Stretching zero-point energy of dibromoamine

Consider the 3 bonds of dibromoamine (SMILES BrNBr), leaving out all other motion: 1 and 2 are N–Br (1.922 Å, a = 1.75 Å⁻¹); 3 is N–H (1.020 Å, a = 2.17 Å⁻¹). With Δrᵢ a bond's extension and aᵢ its Morse parameter, let xᵢ = aᵢΔrᵢ ∈ ℝ, pᵢ = −i∂/∂xᵢ and yᵢ = 1 − exp(−xᵢ). Wilson's kinetic matrix and B3LYP/def2-TZVPP force constants, rounded and without couplings under 0.4%, give symmetric matrices g and f. In cm⁻¹, H = p·gp + y·fy, with

p·gp = 4.34(p₁² + p₂²) + 84.4p₃² − 2.8p₁p₂ − 1.8(p₁p₃ + p₂p₃),
y·fy = 19800(y₁² + y₂²) + 35600y₃² + 6700y₁y₂ − 1400(y₁y₃ + y₂y₃).

Bound its lowest eigenvalue E. All claims are about this model, not about experiment.

Bounds, including any figure marked "at least", are rounded outwards (lower ones down, upper ones up); within lower bounds, ε and d·η/2 are rounded up, and the bonds' energies down, while the full N is shrunk slightly. The percentages below come from the printed numbers.

Uncoupled, each bond would be a Morse oscillator with energy √(gᵢᵢfᵢᵢ) − gᵢᵢ/4, in all 2·292.057 + 1712.290 = 2296.404. Since |2gᵢⱼpᵢpⱼ| ≤ ε(gᵢᵢpᵢ² + gⱼⱼpⱼ²) for ε = |gᵢⱼ|/√(gᵢᵢgⱼⱼ), and likewise for f, paying for the cross terms leaves the shares (0.629, 0.629, 0.904) of the gᵢᵢ and (0.803, 0.803, 0.946) of the fᵢᵢ. So E ≥ 2·207.65 + 1583.89 = 1999.19, and with one quantum in bond 1 the next level is at least 2410.4.

Completing a square with any vector field F(x) gives p·gp ≥ div F − F·g⁻¹F. Take F = N(y − η) for a matrix N with diagonal d, so that div F = Σdᵢ(1 − yᵢ), and put η = f⁻¹d/2. What remains is a quadratic form, and

E ≥ tr N − d·η/2 whenever f − Nᵀg⁻¹N ⪰ 0.

For N = diag(233.4, 233.4, 1678) that matrix has the pivots 5730, 5470, 3.08, and E ≥ 2144.8 − 21.31. The choice N = √(gf) makes the matrix vanish. Its trace is half the sum of the harmonic frequencies 519.5, 614.6, 3468.6, which before their rounding is at least 2301.313. It has d = (283.98, 283.98, 1733.36) and η = (0.00688, 0.00688, 0.0246), whose unrounded values give d·η/2 ≤ 23.287. A rounded version that passes the test exactly is N = [283.97, −23.3, −17.1; −23.3, 283.97, −17.1; −40.08, −40.08, 1733.34], which gives 2277.993.

From above, take the product of exp(−bᵢ(1 − mᵢ)xᵢ + bᵢyᵢ), with b = (67.54, 67.54, 20.54) and means ⟨y⟩ = m = (0.00708, 0.00708, 0.0246). Its energy is 1136.51 (kinetic) + 1136.37 (variances) + 23.38 (m·fm). Ritz's method multiplies it by polynomials in y. Each distance below is to the best opposite bound, 2278.0821 or 2278.0838, relative to the anharmonic correction 23.287.

method | bound | distance | time
N diagonal | ≥ 2123.49 | 664% | 20 ms
N full (9 entries) | ≥ 2278.026 | 0.25% | 5 ms
degree 0 (1 function) | ≤ 2296.3 | 78% | 20 ms
degree 2 (10 functions) | ≤ 2278.75 | 2.9% | 20 ms
degree 4 (35 functions) | ≤ 2278.114 | 0.14% | 20 ms
degree 6 (84 functions) | ≤ 2278.0850 | 0.012% | 20 ms
degree 8 (165 functions) | ≤ 2278.0838 | 0.0073% | 30 ms

Temple's inequality, with the variance 0.2082 at degree 8 and the next level's bound 2410.4, gives E ≥ 2278.0821. That beats the full N. So 2278.0821 ≤ E ≤ 2278.0838 for dibromoamine, and the uncoupled value is too high by at least 18.

Forcing some entries of N to zero, and maximizing its trace again, shows what the 2 kinds of pair with the largest |NᵢⱼNⱼᵢ| are worth; the loss is the fall in the lower bound. Couplings are relative to the geometric mean of the diagonal, and the correlation of the y's is the Ritz state's.

pairs | bonds | in g | in f | correlation | loss
(1,3) (2,3) | N–Br, N–H | −0.047 | −0.026 | −0.010 | 77
(1,2) | N–Br, N–Br | −0.323 | 0.169 | −0.248 | 46

For other masses, recalculate the full N, and the Ritz value at degree 8 with b and m adapted to the new g. A deuteron on bond 3 makes g₃₃ = 45.05 and 1820.621 ≤ E ≤ 1820.679.

Gaps and ratios use the printed bounds unless stated. Intermediate decimals and uncertified values are each rounded from full precision. The final lower bound is from Temple's inequality. The rounded N that is printed proves less.